Three lower bounds compared for a particle on the 4-sphere

(a) A particle on the unit 4-sphere has H = −∇² + V with V = 6 cos²θ (ħ²/2m = 1), where θ is the angle from a pole. E₀ is its lowest energy. Bound E₀ by a solvable potential, by a factorization and by Temple's inequality.
(b) As in (a), with V = 16 cos²θ.

Bounds are rounded outwards (lower ones down, upper ones up), and energy variances are rounded up. Gaps, percentages and ratios of misses come from the rounded numbers as printed.

(a) The ground state has no node, so work among functions of θ alone. Here ∇²ψ = ψ″ + 3ψ′ cot θ, with weight sin³θ. With c = cos θ ∈ [−1, 1], V = 6c².

Without V, level n is n(n + 3). Since
  V = 6c² ≥ 0
min–max gives E₀ ≥ 0.

For real W(θ), integrating ‖ψ′ + Wψ‖² by parts gives H = A†A + U, with A = d/dθ + W and U = V + div W − W², where div W = W′ + 3W cot θ. As A†A ≥ 0, E₀ ≥ inf U, and a number lies under U if the difference can be written with no negative term. With W = ac sin θ, U = a²c⁴ + (−a² + 5a + 6)c² − a, and inf U is largest near a = −1.05. For W = −(17c/16) sin θ,
  div W = 17/16 − 85c²/16 and W² = 289c²/256 − 289c⁴/256
  U = 289c⁴/256 − 113c²/256 + 17/16
  U − 2607/2560 = 289c⁴/256 − 113c²/256 + 113/2560 = (565/512)(c² − 1/5)² + 13c⁴/512 ≥ 0
so E₀ ≥ 2607/2560 > 1.0183.

Let E₁ be the next level in this sector. Without V, level n is n(n + 3). Since
  V = 6c² ≥ 0
min–max gives E₁ ≥ 4. If E₁ ≥ ρ, then (H − E₀)(H − ρ) ≥ 0, so a state of mean energy η < ρ and variance σ² gives Temple's bounds η − σ²/(ρ − η) ≤ E₀ ≤ η.

For ψ = 1 − c²/2, (H − 1)ψ = 3c²/2 − 3c⁴. Averaging over the normalized measure, ⟨cⁿ⁺²⟩/⟨cⁿ⟩ = (n + 1)/(n + 5) and odd moments vanish, so ⟨c²⟩ = 1/5, ⟨c⁴⟩ = 3/35, ⟨c⁶⟩ = 1/21 and ⟨c⁸⟩ = 1/33. Then
  ‖ψ‖² = ⟨c⁴/4 − c² + 1⟩ = 3/140 − 1/5 + 1 = 23/28
  (ψ, (H − 1)ψ) = ⟨3c⁶/2 − 15c⁴/4 + 3c²/2⟩ = 1/14 − 9/28 + 3/10 = 1/20
  ‖(H − 1)ψ‖² = ⟨9c⁸ − 9c⁶ + 9c⁴/4⟩ = 3/11 − 3/7 + 27/140 = 57/1540
so η = 1 + (1/20)/(23/28) = 122/115 and σ² = (57/1540)/(23/28) − (7/115)² < 0.0414. Thus E₀ ≥ 122/115 − 0.0414/(4 − 122/115) > 1.0467.

So 1.0467 ≤ E₀ ≤ 1.0609, a gap of 1.3% of the zero-point energy. Numerically (uncertified) E₀ ≈ 1.05900. On the same scale the lower bounds 0.0000, 1.0183 and 1.0467 miss it by 100%, 3.8% and 1.2%, and the upper by 0.18%. Here Temple's inequality comes 0.0407/0.0123 ≈ 3.3 times closer than the factorization.

(b) With c = cos θ ∈ [−1, 1], V = 16c².

Without V, level n is n(n + 3). Since
  V = 16c² ≥ 0
min–max gives E₀ ≥ 0.

With W = ac sin θ, U = a²c⁴ + (−a² + 5a + 16)c² − a, and inf U is largest near a = −2.34. For W = −(7c/3) sin θ,
  div W = 7/3 − 35c²/3 and W² = 49c²/9 − 49c⁴/9
  U = 49c⁴/9 − 10c²/9 + 7/3
  U − 1004/441 = 49c⁴/9 − 10c²/9 + 25/441 = (49/9)(c² − 5/49)² ≥ 0
so E₀ ≥ 1004/441 > 2.276.

Without V, level n is n(n + 3). Since
  V = 16c² ≥ 0
min–max gives E₁ ≥ 4.

For ψ = 1 − 3c²/4, (H − 2)ψ = −12c⁴ + 10c² − 1/2. Averaging over the normalized measure, ⟨cⁿ⁺²⟩/⟨cⁿ⟩ = (n + 1)/(n + 5) and odd moments vanish, so ⟨c²⟩ = 1/5, ⟨c⁴⟩ = 3/35, ⟨c⁶⟩ = 1/21 and ⟨c⁸⟩ = 1/33. Then
  ‖ψ‖² = ⟨9c⁴/16 − 3c²/2 + 1⟩ = 27/560 − 3/10 + 1 = 419/560
  (ψ, (H − 2)ψ) = ⟨9c⁶ − 39c⁴/2 + 83c²/8 − 1/2⟩ = 3/7 − 117/70 + 83/40 − 1/2 = 93/280
  ‖(H − 2)ψ‖² = ⟨144c⁸ − 240c⁶ + 112c⁴ − 10c² + 1/4⟩ = 48/11 − 80/7 + 48/5 − 2 + 1/4 = 1209/1540
so η = 2 + (93/280)/(419/560) = 1024/419 and σ² = (1209/1540)/(419/560) − (186/419)² < 0.853. Thus E₀ ≥ 1024/419 − 0.853/(4 − 1024/419) > 1.895.

So 2.276 ≤ E₀ ≤ 2.444, a gap of 7.0% of the zero-point energy. Numerically (uncertified) E₀ ≈ 2.3996. On the same scale the lower bounds 0.000, 2.276 and 1.895 miss it by 100%, 5.2% and 21%, and the upper by 1.9%. Here the factorization comes 0.5046/0.1236 ≈ 4.1 times closer than Temple's inequality.